The magnetization curve of a spin-(½, ½, 1) Heisenberg strip with three sites, one square and one pendant spin per cell

Each cell n ∈ ℤ has spins aₙ, bₙ and cₙ of lengths ½, ½ and 1 (ħ = 1), and

H = H₀ − h Sᶻ_total, with H₀ = Σₙ [aₙ·bₙ + aₙ·aₙ₊₁ + bₙ·cₙ + bₙ·bₙ₊₁].

Bound M, the ground state's Sᶻ per cell, for h ≥ 0.

Bounds on energies, M and h are rounded outwards (lower ones down, upper ones up). Widths come from the printed bounds.

Let e(h) be the ground-state energy per cell. At h = 2.4, the translates of

K = 0.8 a₂·b₂ + 0.2 a₃·b₃ + a₂·a₃ + 0.4 b₁·c₁ + 0.6 b₂·c₂ + 0.5 b₁·b₂ + 0.5 b₂·b₃ − 1.4 aᶻ₂ − aᶻ₃ − 0.6 bᶻ₁ − 1.5 bᶻ₂ − 0.3 bᶻ₃ − cᶻ₁ − 1.4 cᶻ₂

add up to H. The lowest sectors of K begin at −3.948 for total Sᶻ = 3/2 (47 states), −4.13501 for 5/2 (23), −4.130 for 7/2 (7) and −3.55 for 9/2 (1). So e(2.4) ≥ −4.136.

Below, L ≤ e comes in the same way from clusters of up to eight spins, with the best added operator that cancels between translates. These are separate certificates, which are not printed, and L(2.4) = −4.098 improves on the bound from K. A matrix-product state with ⟨H₀⟩ ≤ ε and magnetization m (both rounded safely) gives e ≤ U = ε − hm, rounded up. Reversing all spins shows that M ≥ 0 for h > 0. A ground state at h is a trial state at h′, so (h′ − h)M ≤ U(h) − L(h′), and the best h′ on each side gives the last column. A cluster certificate proves M = 2 for h > 3.837.

h | ε | m | U | L | proved M
0 | −1.7509 | 0 | −1.7509 | −1.822 | within ±0.50
0.3 | −1.6797 | 0.5098 | −1.8326 | −1.899 | 0.03 to 0.82
0.6 | −1.5781 | 0.7384 | −2.0211 | −2.077 | 0.40 to 1.03
0.9 | −1.4141 | 0.9569 | −2.2753 | −2.342 | 0.66 to 1.13
1.2 | −1.3746 | 1 | −2.5746 | −2.638 | 0.82 to 1.23
1.5 | −1.2163 | 1.1137 | −2.8868 | −2.951 | 0.90 to 1.35
1.8 | −1.02 | 1.233 | −3.2394 | −3.31 | 1.00 to 1.44
2.1 | −0.8068 | 1.3424 | −3.6258 | −3.698 | 1.12 to 1.53
2.4 | −0.5748 | 1.4456 | −4.0442 | −4.098 | 1.22 to 1.65
2.7 | −0.3449 | 1.5359 | −4.4918 | −4.543 | 1.32 to 1.71
3 | −0.1206 | 1.6147 | −4.9647 | −5.033 | 1.44 to 1.77
3.3 | 0.1295 | 1.694 | −5.4607 | −5.532 | 1.52 to 1.82
3.6 | 0.4743 | 1.7937 | −5.983 | −6.03 | 1.60 to 1.89
3.9 | 1.25 | 2 | −6.55 | −6.55 | 2

The trial magnetization rises at every step of this grid until it saturates.

At h = 1.8, the rows 1.2 and 2.4 give (−2.638 + 3.2394)/0.6 ≤ M ≤ (−3.2394 + 4.098)/0.6. That interval depends on the cluster (a run of sites in the order a₁, b₁, c₁, a₂, …) as follows. The row b₁…b₃ beats the −4.136 of K on the same cluster, because K has only simple weights and no other added operator.

best of up to three clusters of each length, by the sum of both L | L(1.2) | L(2.4) | M(1.8) | width, as a part of saturation | time
a₁…b₂ | −2.963 | −4.286 | 0.46 to 1.75 | 65% | 0.09 s
a₁…c₂ | −2.925 | −4.269 | 0.52 to 1.72 | 60% | 0.1 s
b₁…b₃ | −2.73 | −4.118 | 0.84 to 1.47 | 32% | 0.4 s
first table (up to 8 spins) | −2.638 | −4.098 | 1.00 to 1.44 | 22% | 2 s

The rounded table can't prove an exactly flat plateau, but it limits how wide one can be. A state of magnetization M has ⟨H₀⟩ ≥ L + hM for every row of the first table. To be a ground state it must lie at or below every trial energy, which is possible only between the fields listed here for chosen values of M.

M | ⟨H₀⟩ ≥ | lowest h | highest h
0 | −1.822 | 0 | (−1.6797 + 1.822)/0.5098 ≤ 0.28
1 | −1.438 | (−1.438 + 1.5781)/(1 − 0.7384) ≥ 0.53 | (−1.02 + 1.438)/(1.233 − 1) ≤ 1.80